The ²L terms of g¹⁵ with Coulomb repulsion in a trap: a test of Hund's first rule by pair counting

15 electrons occupy the 18 states of one l = 4 shell, without spin–orbit coupling. With n_λ the number of pairs of orbital angular momentum λ,
H = 100 n₀ + 37 n₁ + 25 n₂ − 2 n₃ − 5 n₄ − 21 n₅ − 14 n₆ − 21 n₇ + 26 n₈,
scaled and rounded from Coulomb repulsion between nodeless oscillator orbitals, less its monopole part. Bound E, the lowest of the two ²L terms, and compare it with the term that Hund's rules pick.

Bounds are rounded outwards (lower ones down, upper ones up), and the distance to Hund's term up. Gaps and percentages come from the printed numbers.

Hund's term ⁴M occurs once and contains the determinant with m = 4, …, −4 up and m = 4, 3, 2, 1, 0, −1 down. That has n₀ = 2/3, n₁ = 6, n₂ = 10/3, n₃ = 14, n₄ = 6, n₅ = 295/13, n₆ = 26/3, n₇ = 420/13 and n₈ = 34/3, so E(⁴M) ≈ −667.67.

Minimizing ⟨H⟩ over mean n_λ ≥ 0, under conditions that every state obeys, bounds E from below. Of the 105 pairs, spin 1/2 makes Y = n₁ + n₃ + n₅ + n₇ = S(S + 1)/2 + 3·15·13/8 = 147/2 triplets. L = 8 fixes X = 2 n₁ + 6 n₂ + 12 n₃ + 20 n₄ + 30 n₅ + 42 n₆ + 56 n₇ + 72 n₈ at 72 + 15·13·20 = 3972. So E ≥ −1984.5, at n₅ ≈ 56.42, n₆ = 63/2 and n₇ = 222/13. The squares of the charge and spin multipoles of rank k ≤ 8 can't be negative: G_k = 15 + 2 Σ R_k n_λ ≥ 0 and G′_k = 45 + 2 (Σ_(λ odd) − 3 Σ_(λ even)) R_k n_λ ≥ 0, with the 6j symbol R_k = 9(−1)^λ{4 4 λ; 4 4 k}. The three holes form pairs too. In a channel of w = 2λ + 1 (singlet) or 3(2λ + 1) (triplet) states, reordering the operators counts h_λ = n_λ + w(1 − 2·15/18) ≥ 0 of them, so n₀ ≥ 2/3, n₁ ≥ 6, n₂ ≥ 10/3, n₃ ≥ 14, n₄ ≥ 6, n₅ ≥ 22, n₆ ≥ 26/3, n₇ ≥ 30 and n₈ ≥ 34/3. With v particles unpaired (the seniority), the quasi-spin Casimir gives n₀ = (15 − v)(5 − v)/36. Only v = 3 occurs here, so n₀ = 2/3.

Each step imposes the violated condition that raises the bound most. Only the closest runners-up are named, and bounds come from the unrounded minima.
1. G₂ = 15 + (1540 n₀ + 1309 n₁ + 883 n₂ + 334 n₃ − 230 n₄ − 665 n₅ − 791 n₆ − 392 n₇ + 784 n₈)/770 is −74.8 there. Imposing G₂ ≥ 0 gives E ≥ −1048.1, at n₂ = 652/49, n₃ = 187/14, n₄ ≈ 18.19 and n₇ = 421/7. In its place, n₈ ≥ 34/3 would give −1531.2, n₁ ≥ 6 would give −1636.5 and G′₆ (which was −44) would give −1664.0.
2. G₄ = 15 + (2002 n₀ + 1001 n₁ − 299 n₂ − 949 n₃ − 467 n₄ + 581 n₅ + 721 n₆ − 784 n₇ + 196 n₈)/1001 is −57.2 there. Imposing G₄ ≥ 0 gives E ≥ −751.3, at n₂ = 91/4, n₅ ≈ 34.90, n₆ = 1/10, n₇ ≈ 38.60 and n₈ = 173/20. In its place, n₅ ≥ 22 would give −868.3, n₈ ≥ 34/3 would give −912.6 and G′₇ (which was −33) would give −915.3.
3. Imposing n₀ ≥ 2/3 gives E ≥ −721.8, at n₀ = 2/3, n₂ ≈ 22.28, n₅ ≈ 33.66, n₆ ≈ 0.607, n₇ ≈ 39.84 and n₈ ≈ 7.94. In its place, G′₂ (which was −109) would give −728.3.
4. G′₂ = 45 − (4620 n₀ − 1309 n₁ + 2649 n₂ − 334 n₃ − 690 n₄ + 665 n₅ − 2373 n₆ + 392 n₇ + 2352 n₈)/770 is −107 there. Imposing G′₂ ≥ 0 gives E ≥ −699.2, at n₀ = 2/3, n₂ ≈ 3.30, n₃ ≈ 25.31, n₅ ≈ 25.24, n₆ ≈ 12.54, n₇ ≈ 22.94 and n₈ ≈ 15.00. In its place, G₆ (which was −39) would give −700.5.
5. Imposing n₄ ≥ 6 gives E ≥ −692.9, at n₀ = 2/3, n₁ ≈ 0.989, n₃ ≈ 23.67, n₄ = 6, n₅ ≈ 27.04, n₆ ≈ 8.47, n₇ ≈ 21.80 and n₈ ≈ 16.36. In its place, G′₄ (which was −19) would give −698.0.
6. Imposing n₁ ≥ 6 gives E ≥ −692.1, at n₀ = 2/3, n₁ = 6, n₂ ≈ 7.25, n₃ ≈ 9.76, n₄ = 6, n₅ ≈ 21.25, n₆ ≈ 8.93, n₇ ≈ 36.49 and n₈ ≈ 8.66. In its place, G₇ (which was −14) would give −692.5.
7. Imposing n₈ ≥ 34/3 gives E ≥ −686.5, at n₀ = 2/3, n₁ = 6, n₂ ≈ 2.87, n₃ ≈ 10.78, n₄ ≈ 11.56, n₅ ≈ 23.97, n₆ ≈ 5.07, n₇ ≈ 32.75 and n₈ = 34/3. In its place, n₃ ≥ 14 would give −688.3.
8. Imposing n₂ ≥ 10/3 gives E ≥ −678.6, at n₀ = 2/3, n₁ = 6, n₂ = 10/3, n₃ ≈ 10.90, n₄ ≈ 10.17, n₅ ≈ 24.29, n₆ ≈ 5.99, n₇ ≈ 32.31 and n₈ = 34/3. In its place, G′₆ (which was −2.9) would give −679.1.
9. Imposing n₃ ≥ 14 gives E ≥ −657.2, at n₀ = 2/3, n₁ = 6, n₂ = 10/3, n₃ = 14, n₄ = 6, n₅ = 587/26, n₆ = 61/6, n₇ = 402/13 and n₈ = 34/3. In its place, G₅ (which was −5.8) would give −668.6.
Now all 25 hold. The linear program's multipliers give a certificate, in which no term after the first is negative in this sector. Using Σ n_λ = 105,
H = −3943/6 + 114 h₀ + 9 h₄ + 58 h₁ + 40 h₈ + 39 h₂ + 19 h₃ − 7 (Y − 147/2) ≥ −3943/6.

The best ²L vector in 6 determinants, with n_λ ≈ 0.67, 6.00, 3.33, 14.00, 6.47, 22.19, 9.68, 31.31, 11.34, gives E ≤ −652.4. Its excess of 4.8 over −657.2 comes from the certificate's terms (multiplier times value in the unrounded state), led by 9·0.473 for h₄ (89%) and 40·0.0108 for h₈ (9%). The other 2% is rounding. The linear program (7 ms) leaves a gap of 31% of 15.3, that vector's distance to ⁴M. For O cubic in the fermion operators, O†O + OO† ≥ 0 has no three-body part. These T1 and T2 conditions (0.1 s) don't change the figure.
So 10.4 ≤ E − E(⁴M) ≤ 15.3. The ²L terms obey Hund's first rule, as is proved from step 9 on.

Lower and upper bounds on the lowest term of each of these types, measured from ⁴M:
term | how many | linear program | + T1, T2 | at most
²F | 2 | 27.1 | 27.1 | 61.4
²G | 3 | 21.8 | 21.8 | 32.6
²H | 3 | 17.7 | 17.7 | 26.9
²I | 2 | 12.8 | 14.0 | 43.0
²K | 2 | 10.4 | 12.0 | 17.5
²L | 2 | 10.4 | 10.4 | 15.3
²M | 1 | 14.4 | 16.6 | 54.6
²N | 1 | 41.1 | 41.1 | 41.3
²O | 1 | 70.4 | 70.4 | 70.6